Local energies of the spin-(1, ½) Heisenberg chain with single-ion anisotropy and a field along z

Each cell n ∈ ℤ has spins aₙ and bₙ of lengths 1 and ½ (ħ = 1), and

H = Σₙ [aₙ·bₙ + bₙ·aₙ₊₁ − 0.25 (aᶻₙ)² − 1.5 (aᶻₙ + bᶻₙ)].

Bound the ground-state energy per cell, e, by Barta's inequality with Jastrow functions.

Bounds are rounded outwards (lower ones down, upper ones and ⟨H⟩ up), but values after ≈ are rounded to the nearest. Gaps come from the printed bounds.

Turning every aₙ by π about z leaves no positive off-diagonal element. The ground state is then nonnegative, so for any ψ > 0, e is an average of the local energy Hψ/ψ per cell over configurations, and at least its minimum. For spins of length s and z component m, put ψ = φ Π √binomial(2s, s + m). A step from m to m ± 1 then contributes s ∓ m in place of a square root. A pattern lists the sites in the order a₁, b₁, a₂, … and repeats. In patterns, +, 0 and − are m = 1, 0 and −1.

For φ = 1 the local energy is −1.5 on +↑, −4 on +↓, −1.75 on 0↑, −0.25 on 0↓, −2.5 on −↑ and −2.75 on +↑+↓, and a search of all patterns finds nothing lower than −4.

For φ = Πₙ u^(bᶻₙ) v^((aᶻₙ)²), lowering aᶻₙ and raising bᶻₙ multiplies φ by u v^(−2aᶻₙ + 1); lowering bᶻₙ and raising aᶻₙ₊₁, by u⁻¹ v^(2aᶻₙ₊₁ + 1) (with the values before the move).

pattern | local energy | at u = 2/3, v = 7/5
+↑ | −1.5 | −1.5000
+↓ | −2 − 2uv⁻¹ | −2.9524
0↑ | −0.75 − u⁻¹v | −2.8500
0↓ | 0.75 − uv | −0.1833
0↑−↑ | −0.625 − u⁻¹v⁻¹ − 0.5u⁻¹v | −2.7464

Each piece of the local energy depends on at most two consecutive spins, so a configuration is a path through overlapping words, and the lowest is a cycle. The table shows a few, including the lowest from a search of them all, the pattern +↓, so e ≥ −62/21 ≈ −2.9524.

For φ = Πₙ u^(bᶻₙ) v^(2 (aᶻₙbᶻₙ + bᶻₙaᶻₙ₊₁)), lowering aᶻₙ and raising bᶻₙ multiplies φ by u v^(−2bᶻₙ₋₁ + 2aᶻₙ + 2aᶻₙ₊₁ − 1); lowering bᶻₙ and raising aᶻₙ₊₁, by u⁻¹ v^(−2aᶻₙ − 2aᶻₙ₊₁ + 2bᶻₙ₊₁ − 1).

pattern | local energy | at u = 3/4, v = 3/4
+↑ | −1.5 | −1.5000
+↓ | −2 − 2uv⁴ | −2.4746
0↑ | −0.75 − u⁻¹ | −2.0833
0↓ | 0.75 − u | 0.0000
+↑0↓ | −0.875 − 0.25u⁻¹v⁻⁴ − 0.75u | −2.4910
+↑0↑+↓ | −17/12 − (1/3)u⁻¹v⁻² − (2/3)uv² | −2.4880
+↑−↑+↓ | −4/3 − (2/3)(u⁻¹ + uv²) | −2.5035

With words of four spins, the search finds no cycle below the pattern +↑−↑+↓, so e ≥ −721/288 ≈ −2.5035.

A matrix-product state of bond dimension 32 gives e ≤ −2.4151. Each row below optimizes one factor for every product of z components of its type, but for the conserved total, whose factor affects only ⟨H⟩ and is tuned for that. Distances count places in the order above. The factors printed above were simplified, so a row of the same type can do better. A gap is the distance to −2.4151 as a fraction of that bound's depth below the infinite-temperature energy of −1/6.

products | factors | e ≥ | gap | some lowest patterns | ⟨H⟩ in ψ | time without ⟨H⟩
one site | 2 | −2.922 | 23% | +↓, 0↑ | −1.928 | 0.01 s
pairs, distance ≤ 1 | 4 | −2.483 | 3.0% | +↓, +↑0↓, +↓0↑ | −2.210 | 0.02 s
pairs, distance ≤ 2 | 6 | −2.475 | 2.7% | +↓, +↑0↓, +↓0↑ | −2.232 | 0.01 s
pairs, distance ≤ 3 | 8 | −2.474 | 2.6% | +↓, +↑0↓0↑, +↑−↑+↓+↓ | −2.271 | 0.02 s
pairs, distance ≤ 4 | 10 | −2.465 | 2.2% | +↓, +↑−↑+↓, +↑0↑+↓+↓+↓+↓ | −2.272 | 0.2 s
degree ≤ 4, distance ≤ 1 | 6 | −2.483 | 3.0% | +↓, +↑0↓, +↓0↑ | −2.194 | 0.02 s
degree ≤ 4, distance ≤ 2 | 16 | −2.451 | 1.6% | +↓, 0↑, +↑0↓ | −2.286 | 0.08 s

So local energies and that state give −2.451 ≤ e ≤ −2.4151. The lower bound comes from the optimized factors of the row “degree ≤ 4, distance ≤ 2”, by a separate certificate that is not printed. For comparison, locally translation-invariant density matrices on seven spins give e ≥ −2.4163 (2 s), a gap of 0.0012, which is 30 times narrower than the 0.0359 of local energies. Altogether, with those density matrices, −2.4163 ≤ e ≤ −2.4151.